Ground-state phase diagram of the Ising model on the trellis lattice

The infinite trellis lattice has sites (0,0), (0,1), repeated with periods (2,0) and (1,2), with metric R² = x² + 3y². Each site has a spin σ = ±1, and H = Σ J σᵢσⱼ, counting each pair once, with couplings labelled by symmetry class.

class | R² | example | pairs per site
1 | 3 | (0,0) to (0,1) | 1/2
2 | 4 | (1,−1) to (0,0) | 1
2′ | 4 | (0,0) to (2,0) | 1
7 | 19 | (0,0) to (4,1) | 1

Bound the ground-state energy per site, E₀, for all real J₁, J₂, J₂′ and J₇.

With spatial averages C = ⟨σᵢσⱼ⟩, the energy per site is E = (1/2)J₁C₁ + J₂C₂ + J₂′C₂′ + J₇C₇. An inequality that holds in every state of a small cluster can be averaged over all the cluster's symmetry images. That makes it a linear constraint on these moments in any configuration, periodic or not. Below, a, b, c, … are the values on a cluster's sites, in order, and brackets give the classes of their pairs.

On the equilateral triangle a (1,−1), b (0,0), c (2,0) [ab, ac in class 2; bc in 2′], ⟨(b+c−a)²⟩ = 3 − 4C₂ + 2C₂′ ≥ 1, as the sum is odd, so L₁ = 1 − 2C₂ + C₂′ ≥ 0.
On the sites of L₁, (a+b+c)² ≥ 1 gives L₂ = 1 + 2C₂ + C₂′ ≥ 0.
On the 4-site cluster a (0,1), b (0,0), c (2,0), d (4,0) [ab in 1; bc, cd in 2′; da in 7], one of a = b, b = c, c = d, d ≠ a must fail. Their failure rates obey (1 − C₁)/2 + 2(1 − C₂′)/2 + (1 + C₇)/2 ≥ 1, or L₃ = 2 − C₁ − 2C₂′ + C₇ ≥ 0.
On the parallelogram a (0,1), b (0,0), c (−2,0), d (2,1) [ab in 1; bc, da in 2′; cd in 7], one of a = b, b ≠ c, c ≠ d, d ≠ a must fail. Their failure rates obey (1 − C₁)/2 + 2(1 + C₂′)/2 + (1 + C₇)/2 ≥ 1, or L₄ = 2 − C₁ + 2C₂′ + C₇ ≥ 0.
On the parallelogram a (0,0), b (−2,0), c (2,1), d (0,1) [da in 1; ab, cd in 2′; bc in 7], one of a = b, b = c, c = d, d ≠ a must fail. Their failure rates obey 2(1 − C₂′)/2 + (1 − C₇)/2 + (1 + C₁)/2 ≥ 1, or L₅ = 2 + C₁ − 2C₂′ − C₇ ≥ 0.
On a (0,1), b (4,0), c (2,0), d (0,0) [da in 1; bc, cd in 2′; ab in 7], one of a = b, b ≠ c, c ≠ d, d ≠ a must fail. Their failure rates obey (1 − C₇)/2 + 2(1 + C₂′)/2 + (1 + C₁)/2 ≥ 1, or L₆ = 2 + C₁ + 2C₂′ − C₇ ≥ 0.

These, with the obvious 1 + C₁ ≥ 0, 1 − C₁ ≥ 0, 1 + C₇ ≥ 0 and 1 − C₇ ≥ 0, enclose a polytope with 10 vertices. As E is linear, its least value at a vertex bounds E₀ from below.

vertex | k with Lₖ = 0 | C₁ | C₂ | C₂′ | C₇ | E
I | 1, 3, 5 | 1 | 1 | 1 | 1 | (J₁ + 2J₂ + 2J₂′ + 2J₇)/2
II | 2, 3, 5 | −1 | −1 | 1 | −1 | (2J₂′ − J₁ − 2J₂ − 2J₇)/2
III | 1, 2, 4, 6 | 1 | 0 | −1 | 1 | (J₁ − 2J₂′ + 2J₇)/2
IV | 2, 3, 5 | 1 | −1 | 1 | 1 | (J₁ − 2J₂ + 2J₂′ + 2J₇)/2
V | 1, 3, 5 | −1 | 1 | 1 | −1 | (2J₂ + 2J₂′ − J₁ − 2J₇)/2
VI | 1, 2, 4, 6 | −1 | 0 | −1 | −1 | (−J₁ − 2J₂′ − 2J₇)/2
VII | 1, 3, 4 | 1 | 1/2 | 0 | −1 | (J₁ + J₂ − 2J₇)/2
VIII | 2, 3, 4 | 1 | −1/2 | 0 | −1 | (J₁ − J₂ − 2J₇)/2
IX | 1, 5, 6 | −1 | 1/2 | 0 | 1 | (J₂ + 2J₇ − J₁)/2
X | 2, 5, 6 | −1 | −1/2 | 0 | 1 | (2J₇ − J₁ − J₂)/2

Periodic structures realize these:
I: σ = +1 everywhere.
II: σ = −1 only where y ≡ 1 mod 2 (2-site cell).
III: σ = −1 only where 2x − y ≡ 0, 7 mod 8 (4-site cell).
IV: σ = −1 only where x ≡ 0 mod 2 (4-site cell).
V: σ = −1 only where x + y ≡ 0 mod 2 (4-site cell).
VI: σ = −1 only where 2x − y ≡ 0, 3 mod 8 (4-site cell).
VII: σ = −1 only where 2x − y ≡ 0, 3, 4, 15 mod 16 (8-site cell).
VIII: σ = −1 only where 2x − 3y ≡ 0, 1, 4, 13 mod 16 (8-site cell).
IX: σ = −1 only where 2x − 3y ≡ 0, 1, 5, 12 mod 16 (8-site cell).
X: σ = −1 only where 2x − y ≡ 0, 3, 7, 12 mod 16 (8-site cell).

As all 10 are realized, the bound is always exact. A realized vertex is a ground state wherever no adjacent vertex (in brackets) is lower, for example:
VIII: 2J₂′ ≥ 2J₁ + J₂ (II), J₂ + 4J₇ ≥ 2J₂′ (III), 2J₂′ + 4J₇ ≥ J₂ (IV), J₂ ≥ 2J₁ + 2J₂′ (VI), J₂ ≥ 0 (VII).
IX: 2J₁ + J₂ + 2J₂′ ≥ 0 (I), 2J₁ ≥ J₂ + 2J₂′ (III), J₂ + 2J₂′ ≥ 4J₇ (V), J₂ + 2J₂′ + 4J₇ ≤ 0 (VI), J₂ ≤ 0 (X).
X: 2J₂′ ≥ J₂ + 4J₇ (II), 2J₁ + J₂ ≥ 2J₂′ (III), 2J₁ + 2J₂′ ≥ J₂ (IV), J₂ ≥ 2J₂′ + 4J₇ (VI), J₂ ≥ 0 (IX).

The last table starts from the box in which each moment has its own range, and admits the Lₖ by cluster size. It counts the region's vertices and those that a structure realizes. The searches whose results were kept took 0.3 s.

inequalities | vertices | realized | relative volume
none | 16 | 4 | 3.00
up to 3 sites | 12 | 6 | 1.50
up to 4 sites | 10 | 10 | 1.00